Casimir bounds for a Heisenberg magnet on a graph of eleven sites and 14 bonds

Site i has spin sᵢ and spin vector Sᵢ (ħ = 1). Enclose the lowest eigenvalue E₀ of
  (a) H = S₁·S₂ + 2S₁·S₃ + S₂·S₄ + 3S₃·S₄ + 2S₃·S₅ + 3S₄·S₆ + S₄·S₇ + 3S₅·S₇ + S₅·S₈ + S₅·S₉ + 2S₆·S₁₀ + 2S₇·S₁₀ + S₇·S₁₁ + 3S₉·S₁₁, with spin 1 on sites 1, 4, 8 and 9; 3/2 on sites 2, 3, 7, 10 and 11; 2 on sites 5 and 6
  (b) H = 2S₁·S₂ + 2S₁·S₃ + S₂·S₄ + S₃·S₄ + S₃·S₅ + 2S₄·S₆ + S₄·S₇ + S₅·S₇ + 2S₅·S₈ + 2S₅·S₉ + 2S₆·S₁₀ + S₇·S₁₀ + S₇·S₁₁ + S₉·S₁₁, with all spins 1/2
  (c) H = 2S₁·S₂ + S₁·S₃ + S₂·S₄ + S₃·S₄ + S₃·S₅ + S₄·S₆ + 2S₄·S₇ + 2S₅·S₇ + S₅·S₈ + S₅·S₉ + 2S₆·S₁₀ + 2S₇·S₁₀ + 2S₇·S₁₁ + 2S₉·S₁₁, with all spins 3/2

(a) Giving each term its own lowest eigenvalue, E₀ ≥ −341/4. Larger blocks can do better, and the addition of angular momenta solves some of them.

If the spins of two groups of sites add up to p ≥ q, the scalar product of their spin vectors is at least −q(p + 1). Allowing stars (a site with some of its neighbours), write H as the sum of the left sides in
  S₆·S₁₀ ≥ −(3/2)·3 = −9/2
  3S₉·S₁₁ ≥ −3·1·(5/2) = −15/2
  S₁·(S₂ + S₃) ≥ −1·4 = −4
  S₃·(S₁ + S₄ + S₅) ≥ −(3/2)·5 = −15/2
  S₄·(S₃ + S₆) ≥ −1·(9/2) = −9/2
  S₄·(S₂ + S₃ + S₆) ≥ −1·6 = −6
  S₅·(S₃ + S₇ + S₈ + S₉) ≥ −2·6 = −12
  S₆·(S₄ + S₁₀) ≥ −2·(7/2) = −7
  S₇·(S₅ + S₁₀) ≥ −(3/2)·(9/2) = −27/4
  S₇·(S₄ + S₅ + S₁₀ + S₁₁) ≥ −(3/2)·7 = −21/2
The shared terms add up: 1 + 1 = 2 for S₆·S₁₀, S₁·S₃, S₃·S₅, S₇·S₁₀; 1 + 1 + 1 = 3 for S₃·S₄, S₄·S₆, S₅·S₇. So E₀ ≥ −281/4 = −70.25. Allowing bipartite blocks (two groups with every bond between them) gains nothing.

For an upper bound, take the state with
  S₅ and S₃ + S₇ + S₈ + S₉ (spin 5) coupled to spin 3 up, with scalar product −12 and ⟨S₃ᶻ⟩ = ⟨S₇ᶻ⟩ = 27/20, ⟨S₅ᶻ⟩ = −3/2, ⟨S₈ᶻ⟩ = ⟨S₉ᶻ⟩ = 9/10
  S₁ᶻ = S₄ᶻ = −1, S₁₀ᶻ = S₁₁ᶻ = −3/2, S₂ᶻ = 3/2, S₆ᶻ = 2
In a group of sites at its largest spin p, Sᵢ acts as sᵢ/p times the group's spin, and an inner bond gives sᵢsⱼ. The moments follow from a rule: if spins p and q are coupled to total spin S with Sᶻ = S, the first has the mean z component [S(S+1) + p(p+1) − q(q+1)]/(2S + 2). A bond between separate factors of the state gives ⟨Sᵢᶻ⟩⟨Sⱼᶻ⟩. This gives ⟨H⟩ = (−1)·(3/2) + 2·(−1)·(27/20) + (3/2)·(−1) + 3·(27/20)·(−1) + 2·(−18/5) + 3·(−1)·2 + (−1)·(27/20) + 3·(−18/5) − 12/5 − 12/5 + 2·2·(−3/2) + 2·(27/20)·(−3/2) + (27/20)·(−3/2) + 3·(9/10)·(−3/2) = −56.025.

Hence −70.25 ≤ E₀ ≤ −56.025, a gap of 25% of the trial energy's depth below the spectrum's mean (at 0).

(b) Term by term, E₀ ≥ −15.

Allowing stars, write H as the sum of the left sides in
  2S₁·(S₂ + S₃) ≥ −2·(1/2)·2 = −2
  S₄·(S₂ + S₃ + S₆ + S₇) ≥ −(1/2)·3 = −3/2
  S₅·(S₈ + S₉) ≥ −(1/2)·2 = −1
  S₅·(S₃ + S₇ + S₈ + S₉) ≥ −3/2
  S₆·(S₄ + S₁₀) ≥ −1
  S₁₀·(S₆ + S₇) ≥ −1
  S₁₁·(S₇ + S₉) ≥ −1
Here 1 + 1 = 2 for S₄·S₆, S₅·S₈, S₅·S₉, S₆·S₁₀. So E₀ ≥ −9. Allowing bipartite blocks gains nothing.

For an upper bound, take the state with
  S₁ and S₂ + S₃ (spin 1) coupled to spin 1/2 up, with scalar product −1 and ⟨S₁ᶻ⟩ = −1/6, ⟨S₂ᶻ⟩ = ⟨S₃ᶻ⟩ = 1/3
  S₅ + S₁₁ (spin 1) and S₈ + S₉ (spin 1) coupled to spin 0, with scalar product −2
  S₆ + S₇ (spin 1) and S₄ + S₁₀ (spin 1) coupled to spin 0, with scalar product −2
This gives ⟨H⟩ = 2·(−1/2) + 2·(−1/2) + 2·(−1/2) − 1/2 + 2·(−1/2) + 2·(−1/2) + 2·(−1/2) − 1/2 − 1/2 = −15/2 = −7.5.

Hence −9 ≤ E₀ ≤ −7.5, a gap of 20% of the trial energy's depth below the spectrum's mean (at 0). Numerically (uncertified) E₀ ≈ −8.3172, so the upper bound has 54% of the slack.

(c) Term by term, E₀ ≥ −315/4.

Allowing stars, write H as the sum of the left sides in
  S₁·S₂ ≥ −(3/2)·(5/2) = −15/4
  S₆·S₁₀ ≥ −15/4
  S₉·S₁₁ ≥ −15/4
  S₁·(S₂ + S₃) ≥ −(3/2)·4 = −6
  S₄·(S₂ + S₃ + S₆ + S₇) ≥ −(3/2)·7 = −21/2
  S₅·(S₃ + S₇ + S₈ + S₉) ≥ −21/2
  S₇·(S₄ + S₅ + S₁₀ + S₁₁) ≥ −21/2
  S₁₀·(S₆ + S₇) ≥ −6
  S₁₁·(S₇ + S₉) ≥ −6
Here 1 + 1 = 2 for S₁·S₂, S₆·S₁₀, S₉·S₁₁, S₄·S₇, S₅·S₇, S₇·S₁₀, S₇·S₁₁. So E₀ ≥ −243/4 = −60.75. Allowing bipartite blocks gains nothing.

For an upper bound, take the state with
  S₁ and S₂ + S₃ (spin 3) coupled to spin 3/2 down, with scalar product −6 and ⟨S₁ᶻ⟩ = 9/10, ⟨S₂ᶻ⟩ = ⟨S₃ᶻ⟩ = −6/5
  S₇ + S₉ (spin 3) and S₄ + S₅ + S₁₀ + S₁₁ (spin 6) coupled to spin 3 up, with scalar product −21 and ⟨S₄ᶻ⟩ = ⟨S₅ᶻ⟩ = ⟨S₁₀ᶻ⟩ = ⟨S₁₁ᶻ⟩ = 21/16, ⟨S₇ᶻ⟩ = ⟨S₉ᶻ⟩ = −9/8
  S₆ᶻ = S₈ᶻ = −3/2
This gives ⟨H⟩ = 2·(−3) − 3 + (−6/5)·(21/16) + (−6/5)·(21/16) + (−6/5)·(21/16) + (21/16)·(−3/2) + 2·(−21/8) + 2·(−21/8) + (21/16)·(−3/2) − 21/8 + 2·(−3/2)·(21/16) + 2·(−21/8) + 2·(−21/8) + 2·(−21/8) = −50.475.

Hence −60.75 ≤ E₀ ≤ −50.475, a gap of 20% of the trial energy's depth below the spectrum's mean (at 0).